Ground-state bootstrap of a Kerr oscillator with one- and two-photon driving

A bosonic mode a has, with no cut-off on the number of quanta,
  H = a†²a² − a†a − 2(a† + a) + 0.25(a†² + a²).
Bound its lowest eigenvalue E₀ on both sides.

Bounds, including derived ones, are rounded outwards (lower ones down, upper ones up). Widths and growth factors come from the printed numbers, and keep two significant digits.

Means are taken in a ground state, averaged over complex conjugation, so they are real. The equation of motion is
  [a, H] = 2a†a² + 0.5a† − a − 2
For y(m, n) = ⟨a†ᵐaⁿ⟩, stationarity is the recursion
  2(m − n) y(m + 1, n + 1) − 0.5n y(m + 1, n − 1) + (m − n)(m + n − 2) y(m, n) + 0.5m y(m − 1, n + 1) + 2n y(m, n − 1) − 2m y(m − 1, n) − 0.25n(n − 1) y(m, n − 2) + 0.25m(m − 1) y(m − 2, n) = 0
Some of its first cases, as ⟨[O, H]⟩ = 0, are
  O = a: 2⟨a†a²⟩ − 0.5⟨a⟩ − 2 = 0
  O = a²: 4⟨a†a³⟩ + ⟨a†a⟩ − 4⟨a⟩ + 0.5 = 0
  O = a†a²: 2⟨a†²a³⟩ − 0.5⟨a³⟩ + 2⟨a†a²⟩ + 2⟨a²⟩ − 4⟨a†a⟩ + 0.5⟨a⟩ = 0
  O = a³: 6⟨a†a⁴⟩ + 3⟨a³⟩ + 1.5⟨a†a²⟩ − 6⟨a²⟩ + 1.5⟨a⟩ = 0
No operator lowers the ground energy, so ⟨O†[H, O]⟩ ≥ 0:
  O = a: −2⟨a†²a²⟩ − 0.5⟨a²⟩ + ⟨a†a⟩ + 2⟨a⟩ ≥ 0
  O = a†: 2⟨a†²a²⟩ + 0.5⟨a²⟩ + 3⟨a†a⟩ − 2⟨a⟩ − 1 ≥ 0
  O = a†a: −⟨a²⟩ + 2⟨a⟩ ≥ 0
  O = a²: −4⟨a†³a³⟩ − ⟨a†a³⟩ + 4⟨a†a²⟩ − 0.5⟨a²⟩ ≥ 0
  O = a†²: 4⟨a†³a³⟩ + ⟨a†a³⟩ + 24⟨a†²a²⟩ − 4⟨a†a²⟩ + 2.5⟨a²⟩ + 24⟨a†a⟩ − 8⟨a⟩ ≥ 0

For a short certificate, H equals −4.28 + v†Gv, where the positive pivots of G's Gaussian elimination show that it is a sum of squares:
  v = (a², a†a, a, a†, 1), G = [0.3426, 0, −0.542, 0, 0.3523; 0, 0.6574, 0.6494, −0.1074, −1.593; −0.542, 0.6494, 1.50866, −0.1023, −2.146; 0, −0.1074, −0.1023, 0.01994, 0.2534; 0.3523, −1.593, −2.146, 0.2534, 4.26006], pivots ≈ 0.34, 0.66, 0.0097, 9.1×10⁻⁴, 0.013
So E₀ ≥ −4.28.

By themselves, squares O†O with O above degree 2 add nothing, since their leading terms can't cancel. They count in the rows that impose both ⟨O†O⟩ ≥ 0 and ⟨O†[H, O]⟩ ≥ 0. The table has the least and greatest ⟨H⟩ that the constraints allow, for all O up to a degree, from exactly checked semidefinite duals. The width between them is relative to 0.696, the best upper bound's gain over the best coherent state, whose energy is about −3.543.

constraints | free moments | lower | upper | width | seconds
squares only | 8 | −4.2421 | none | — | 0.02
both, degree 2 | 7 | −4.2419 | −3.846 | 0.57 | 0.03
both, degree 3 | 10 | −4.2385453 | −4.2385370 | 1.2×10⁻⁵ | 0.06
both, degree 4 | 13 | −4.238543109 | −4.238543108 | 1.4×10⁻⁹ | 0.1

A trial state with 70 oscillator states gives E₀ ≤ −4.238543108. With constraints left out at degree 3, each bound's distance from the opposite end of the best interval, [−4.238543109, −4.238543108], grows by the factor in brackets:

restriction | lower | upper
O above degree 2 only annihilates | −4.2409 (×1100) | −4.215 (×3900)
O above degree 2 has at most one creation operator | −4.2400 (×660) | −4.228 (×1700)
⟨O†[H, O]⟩ ≥ 0 only to degree 2, stationarity kept | −4.23902 (×220) | −4.2302 (×1400)
⟨O†O⟩ only to degree 2 | −4.2411 (×1200) | −4.2289 (×1600)

With ⟨H⟩ at most the trial state's energy, the constraints bound other means, beside uncertified values.

mean of | certified at degree 3 | an optimum with squares only
a†a | [1.49491, 1.49493] | 1.50
a†²a² | [1.28815, 1.28818] | 1.29
a† + a | [2.20794, 2.20796] | 2.21
a†² + a² | [1.53641, 1.53643] | 1.53

The best coherent state, rounded to a = 1.1, gives E₀ ≤ −3.540. On the Fock states |0⟩, |1⟩, |2⟩, |3⟩, |4⟩,
  H = [0, −2, 0.25√2, 0, 0; −2, −1, −2√2, 0.25√6, 0; 0.25√2, −2√2, 0, −2√3, 0.5√3; 0, 0.25√6, −2√3, 3, −4; 0, 0, 0.5√3, −4, 8],
and the vector (0.39, 1, 0.96, 0.41, 0.07) gives E₀ ≤ −4.2374. The ratio ⟨a†²a²⟩/⟨a†a⟩² is in [0.5764, 0.5765], so the number distribution is narrower than Poisson's. The variance of a + a† is in [0.6511, 0.6513], below the vacuum's 1.